Bazley's bounds for two anyons with statistics parameter 3/4 in a trap, with dipolar repulsion

Two anyons in a plane gain the phase exp(iπα), α = 3/4, on exchange, and their wavefunction vanishes at contact. They have H = ½(p₁² + p₂² + r₁² + r₂²) + V in oscillator units, with V = 5/r³ at distance r. E is the second level with relative angular momentum −2 + α and an unexcited centre of mass.

Bounds are rounded outwards (lower ones down, upper ones up). Gaps and other percentages come from the printed numbers.

Write the state as f(r) times the free r^(5/4) exp(−r²/4). On f, H = 13/4 + K + V, and means ⟨…⟩ have the weight r^(7/2) exp(−r²/2). Here Krᵏ = k rᵏ − k(k + 5/2) rᵏ⁻², so Kr² = −9 + 2r². ⟨Krᵏ⟩ = 0 and ⟨r⟩ = μ = √2 Γ(11/4)/Γ(9/4) ≈ 2.007553 give ⟨r⁻³⟩ = (4/21)μ, ⟨r⁻¹⟩ = (2/7)μ, ⟨r²⟩ = 9/2, ⟨r³⟩ = (11/2)μ, ⟨r⁴⟩ = 117/4, ⟨r⁵⟩ = (165/4)μ and ⟨r⁷⟩ = (3135/8)μ.

K has eigenfunctions f₀ = 1 and f₁ = 1 − (2/9)r², at 0 and 2, and ⟨f₁²⟩ = ⟨1 − (4/9)r² + (4/81)r⁴⟩ = 1 − 2 + 13/9 = 4/9. If P projects on the first n, Schwarz's inequality gives Bazley's V ≥ P(PV⁻¹P)⁻¹P. K plus this smaller operator is an n × n matrix with all other levels untouched, so its levels are lower bounds. V⁻¹ = r³/5 needs
⟨f₀|r³|f₀⟩ = ⟨r³⟩ = (11/2)μ
⟨f₀|r³|f₁⟩ = ⟨r³ − (2/9)r⁵⟩ = (11/2)μ − (55/6)μ = −(11/3)μ
⟨f₁|r³|f₁⟩ = ⟨r³ − (4/9)r⁵ + (4/81)r⁷⟩ = (11/2)μ − (55/3)μ + (1045/54)μ = (176/27)μ.
Normalized, V⁻¹ ≈ [[2.208, −2.208], [−2.208, 5.889]], which is inverted before rounding.
For n = 2, inverting and adding K gives [[0.725, 0.272], [0.272, 2.272]], with second eigenvalue 1.4985 + √(0.7735² + 0.272²) ≈ 2.318 < 4, so E − 13/4 ≥ 2.318.

From above, ⟨1/r³ − (2/9)/r⟩ = (4/21)μ − (4/63)μ = (8/63)μ and ⟨1/r³ − (4/9)/r + (4/81)r⟩ = (4/21)μ − (8/63)μ + (4/81)μ = (64/567)μ give the Ritz matrix [[1.912, 1.912], [1.912, 4.549]], with second eigenvalue 3.2305 + √(1.3185² + 1.912²) ≈ 5.553. Here are the bounds on E − 13/4, with gaps relative to V's shift of this level, about 0.945.
n | lower | upper | gap
2 | 2.318 | 5.554 | 342%
3 | 2.620 | 3.060 | 47%
4 | 2.785 | 2.988 | 21%
8 | 2.927 | 2.948 | 2.2%
16 | 2.9437 | 2.9448 | 0.12%
32 | 2.94464 | 2.94476 | 0.013%
The last step divides the gap by 0.12/0.013 ≈ 9.2, and 29% of the rest is the lower bound's, measured from the middle of the final enclosure. Inner projections and Rayleigh–Ritz on 24 powers of r, odd ones included (0.24 s), give 2.944675298 ≤ E − 13/4 ≤ 2.944675328. Altogether 6.194675298 ≤ E ≤ 6.194675328.